BHe⁶⁺ at a bond length of 0.6, lowest π state: finding a lower bound with a short, complete proof

An electron moves around two fixed nuclei on the z axis: A, of charge 5, at z = −0.3, and B, of charge 2, at z = 0.3. The boron nucleus is A, not B. The electron's distances are a from A and b from B. E is the lowest level with angular momentum 1 about the z axis. In atomic units, without the constant Coulomb energy between A and B,
  H = −∇²/2 + V, with V = −5/a − 2/b.
A large variational calculation gives a computed E, which guides the searches but is not used in the proofs. The task is to prove a lower bound without a basis set, and to find an upper bound.

Use the prolate spheroidal coordinates λ = 5(a + b)/3 and μ = 5(a − b)/3, and let p = λ² − μ², so that λ ≥ 1, −1 ≤ μ ≤ 1 and V = 10μ/p − 70λ/(3p). The lowest state is unique and has no nodes beyond those that its symmetry forces, so it is χ times a function of λ and μ, where χ = x + iy. As ∇²χ = 0, ∇²(χf) = χΔf, where Δf = ∇²f + 2∇χ·∇f/χ. Then
  |∇λ|² = 100(λ² − 1)/(9p), |∇μ|² = 100(1 − μ²)/(9p), ∇λ·∇μ = 0, Δλ = 400λ/(9p), Δμ = −400μ/(9p).

The local energy of φ = χ exp(−S) is
  W = Hφ/φ = V + ΔS/2 − |∇S|²/2.
For any state ψ of this form, integration by parts gives ⟨ψ|H − W|ψ⟩ = ∫|∇ψ − ψ∇φ/φ|²/2 ≥ 0, so E ≥ inf W (Barta's inequality). Here S must be finite inside the region. It may have cusps, but no kink across a surface, which would add a delta function to W. To be checked by hand, the proof must be short, so allow at most 20 terms in the numerator of W minus a constant, as one fraction in λ and μ. Limits are for ε → 0⁺. Proved bounds are rounded outwards, the window comes from the printed bounds, and its percentage is rounded up.

A beam search adds simple terms to S one at a time, within that limit, with constants sized from the variational calculation. At each step it keeps up to three forms of S, judged by their gap to the computed E and the length of the numerator, and in all it tries about 80. The steps below retrace the start of the winning form, and show in hindsight that all but the last fall short of the final bound. Each new term is compared with others that are picked afterwards, from those that do clearly worse, or from the best few of those that are too long for the search.

Start with S = αλ + βμ, for which
  W = −50α²(λ² − 1)/(9p) − 50β²(1 − μ²)/(9p) + 10(20α − 21)λ/(9p) + 10(9 − 20β)μ/(9p).
A search over simple configurations finds a few that bound inf W from above.
  At λ = 1 + ε, μ = 1 (at B), εW tends to C₁ = 100α/9 − 100β/9 − 20/3, which must not be negative.
  At λ = 3, μ = −1 (on the axis, 0.60 from A), W is W₁ = −50α²/9 + 25α/3 + 25β/9 − 10.
So inf W ≤ W₁ + C₁/4 = −50α²/9 + 100α/9 − 35/3 = −55/9 − 50(α − 1)²/9. Whatever the coefficients, that is at most −6.11.

Some candidates for a term γf, with all the coefficients optimized (computed):
  f | terms in the numerator | best γ | inf W
  ln(0.5 + μ²) | 13 | −0.085 | −5.59
  μ² | 7 | −0.081 | −5.46
  μ⁵ | 11 | no gain (meaning under about 1% of what is left to gain)
  ln(2 + λ) | 11 | no gain
  μ²/(0.5 + μ²) | 21 | −0.14 | −5.82
  ln(5 + λ² − μ²) | 22 | 0.48 | −5.82
The winning form has f = μ², for which Δf = 200(1 − 5μ²)/(9p), so that S = αλ + βμ + γμ² and
  W = 100γ(1 − μ²)/(9p) − 50α²(λ² − 1)/(9p) + 10(20α − 21)λ/(9p) + 10(9 − 20β)μ/(9p) − 400γμ²/(9p) − 50(1 − μ²)(β + 2γμ)²/(9p).
A search over simple configurations finds a few that bound inf W from above.
  At λ = 2, μ = −0.5 (0.45 from A), W is W₁ = −40α²/9 − 10β²/9 + 20βγ/9 − 10γ²/9 + 320α/27 + 80β/27 − 20γ/27 − 124/9.
  At λ = 3, μ = −1/3 (0.80 from A), W is W₂ = −5α² − 5β²/9 + 20βγ/27 − 20γ²/81 + 15α/2 + 5β/6 + 5γ/9 − 33/4.
  At λ = 2, μ = 0 (in the midplane), W is W₃ = −25α²/6 − 25β²/18 + 100α/9 + 25γ/9 − 35/3.
  At λ = 3, μ = 1 (on the axis, 0.60 from B), W is W₄ = −50α²/9 + 25α/3 − 25β/9 − 50γ/9 − 15/2.
So inf W ≤ 13W₁/50 + 47W₂/100 + 11W₃/100 + 4W₄/25 = −1747α²/360 − 253β²/360 + 25βγ/27 − 164γ²/405 + 1979α/216 + 155β/216 − 139γ/270 − 7159/720, which is concave. Whatever the coefficients, that is at most −5.43.

Some candidates for a term δf, with all the coefficients optimized (computed):
  f | terms in the numerator | best δ | inf W
  μ/(2 + λ) | 27 | no gain
  ln(λ² + μ²) | 25 | −0.027 | −5.420
  λμ² | 13 | no gain
  ln(λ) | 9 | −0.065 | −5.407
  1/(3 + μ) | 19 | 0.46 | −5.442
The winning form has f = ln(λ), for which Δf = 100(1/λ² + 3)/(9p), so that S = αλ + βμ + γμ² + δ ln(λ) and
  W = −50δ(λ² − 1)/(9λ²p) + 100γ(1 − μ²)/(9p) + 200δ/(9p) + 10(20α − 21)λ/(9p) + 10(9 − 20β)μ/(9p) − 400γμ²/(9p) − 50(δ/λ + α)²(λ² − 1)/(9p) − 50(1 − μ²)(β + 2γμ)²/(9p).
A search over simple configurations finds a few that bound inf W from above.
  At λ = 3, μ = −1/3 (0.80 from A), W is W₁ = −5α² − 10αδ/3 − 5β²/9 + 20βγ/27 − 20γ²/81 − 5δ²/9 + 15α/2 + 5β/6 + 5γ/9 + 35δ/18 − 33/4.
  At λ = 1, μ = −1/3 (between A and B, 0.20 from A), W is W₂ = −50β²/9 + 200βγ/27 − 200γ²/81 + 25α + 25β/3 + 50γ/9 + 25δ − 30.
  At λ = 2, μ = −1/3 (0.50 from A), W is W₃ = −30α²/7 − 30αδ/7 − 80β²/63 + 320βγ/189 − 320γ²/567 − 15δ²/14 + 80α/7 + 40β/21 + 80γ/63 + 65δ/14 − 90/7.
  At λ = 4, μ = −1 (on the axis, 0.90 from A), W is W₄ = −50α²/9 − 25αδ/9 − 25δ²/72 + 160α/27 + 40β/27 − 80γ/27 + 245δ/216 − 62/9.
  At λ = 3, μ = 1 (on the axis, 0.60 from B), W is W₅ = −50α²/9 − 100αδ/27 − 50δ²/81 + 25α/3 − 25β/9 − 50γ/9 + 175δ/81 − 15/2.
So inf W ≤ 1829W₁/4050 + 3W₂/100 + 2093W₃/8100 + 2W₄/25 + 9W₅/50 = −1948α²/405 − 8509αδ/2430 − 302β²/405 + 1208βγ/1215 − 1208γ²/3645 − 19439δ²/29160 + 3671α/405 + 199β/270 − 199γ/405 + 19289δ/5832 − 10637/1080, which is concave. Whatever the coefficients, that is at most −5.396.

Some candidates for a term ηf, with all the coefficients optimized (computed):
  f | terms in the numerator | best η | inf W
  λμ² | 16 | no gain
  μ/(2 + λ) | 30 | no gain
  ln(2 + λ) | 19 | −0.11 | −5.397
  μ³ | 11 | −0.0078 | −5.384
  μ⁴ | 12 | −0.0048 | −5.403
  ln(2 + μ) | 19 | −0.12 | −5.393
The winning form has f = μ³, for which Δf = 200(μ − 3μ³)/(3p), so that S = αλ + βμ + γμ² + δ ln(λ) + ημ³.
The winning form has one more term, 1/λ², which raises inf W to about −5.3711 (computed). But no short proof is found beyond this step, so stop here.
This step's optimum has α ≈ 0.968, β ≈ 0.473, γ ≈ −0.0746, δ ≈ −0.0673 and η ≈ −0.00781. To leave room to round the coefficients, aim for E ≥ −5.386.

Round the coefficients to fractions one at a time, optimizing the rest again. Repeat with larger denominators, and keep the shortest proof found. With S = 0.97λ + 0.473μ − 0.075μ² − 0.068 ln(λ) − 0.008μ³,
  p(V + 5.386) = 2693λ²/500 − 70λ/3 + 10μ − 2693μ²/500
  pΔS/2 = −17/(45λ²) − 17/15 + 194λ/9 − 5/6 − 97μ/9 + 25μ²/6 + 4μ³/5
  p|∇S|²/2 = 50(97/100 − 17/(250λ))²(λ² − 1)/9 + 50(1 − μ²)(473/1000 − 3μ/20 − 3μ²/125)²/9
The variables separate, as p(W + 5.386) = F + G with
  F = −3961/(11250λ²) − 1649/(2250λ) + 20341/5000 − 2351λ/2250 + 1429λ²/9000
  G = −5/6 − 7μ/9 − 1829μ²/1500 + 4μ³/5 − 50(1 − μ²)(473/1000 − 3μ/20 − 3μ²/125)²/9
Numerically, F is lowest near λ = 2.93, at 2.0786, and G near μ = −0.17, at −2.0772. As p > 0, it is enough to prove F ≥ 2.078 and G ≥ −2.078.
Clearing the denominators of F,
  N = 45000λ²(F − 2.078) = −15844 − 32980λ + 89559λ² − 47020λ³ + 7145λ⁴
Put λ = 1 + w, with w ≥ 0. Then
  N = 860 + 33658w − 8631w² − 18440w³ + 7145w⁴
    Its terms come closest to cancelling near w = 1.9, so try simple squares, including some that are small there, and choose among them by linear programming:
    = (2 − w)²(210 + 8620w + 339w²) + 84w²(17 − 9w)² + 20 + 18w + 7w² + 2w⁴
Clearing the denominators of G,
  M = 180000(2.078 + G) = 311 + 1900μ + 4453μ² − 5100μ³ − 780μ⁴ + 7200μ⁵ + 576μ⁶
Put μ = 1 − 2v, with 0 ≤ v ≤ 1. Then
  M = 8560 − 63684v + 260452v² − 602400v³ + 701760v⁴ − 340992v⁵ + 36864v⁶
    = 6990v²(1 − v)(3 − 5v)² + 5321(1 − 3v + 2v²)²(1 − v)² + 120v⁵(3 − 5v)² + 519(1 − 2v)²(1 − v³) + 2v⁴(1 − v)(923 + 70v + 140v²) + 2720(1 − v)⁷ + 53v³ + 27v⁴
In the final forms, every term is a product of squares and of factors that are nonnegative in the allowed ranges, so W ≥ −5.386 everywhere, and E ≥ −5.386.

For an upper bound, try ψ = χP exp(−S), with S = αλ and P a polynomial. With the parameters optimized (computed), a constant polynomial gives −5.1924.
For one more term in it, 10 candidates are tried. The best, and a few of those that do clearly worse, would give:
  μ: −5.3534
  λ²μ²: −5.1937
  μ³: −5.2631
  λ²: −5.1932
Keep μ.
The other nine are tried for the next term, and are listed in the same way:
  μ³: −5.3535
  μ²: −5.3678
  λμ²: −5.3650
Keep μ².

Take S = 16λ/17 and P = 10 − 5μ + 2μ². By the variational principle E ≤ ⟨WP² + |∇P|²/2⟩/⟨P²⟩, where ⟨X⟩ is the mean of X with weight |χ|² exp(−2S). Here
  W = V + ΔS/2 − |∇S|²/2 = 10(1280 − 629λ + 2601μ − 1280λ²)/(2601p)
  P² = 100 − 100μ + 65μ² − 20μ³ + 4μ⁴
  |∇P|²/2 = 50(25 − 40μ − 9μ² + 40μ³ − 16μ⁴)/(9p)
The volume element times |χ|² is proportional to (1 − μ²)(λ² − 1)(λ² − μ²), with μ from −1 to 1 and λ from 1 to ∞. Every integrand is then a polynomial times exp(−kλ), and the integrals Aₙ of λⁿ exp(−kλ) obey Aₙ = A₀ + nAₙ₋₁/k.
With the exact means, ⟨P²⟩ ≈ 112.788 and ⟨WP² + |∇P|²/2⟩ ≈ −605.408, which proves E ≤ −5.3676.

Together, −5.386 ≤ E ≤ −5.3676, a window of 0.0184. The continuum for this symmetry starts at 0, so the state is bound, and the window is at most 0.35% of its binding energy.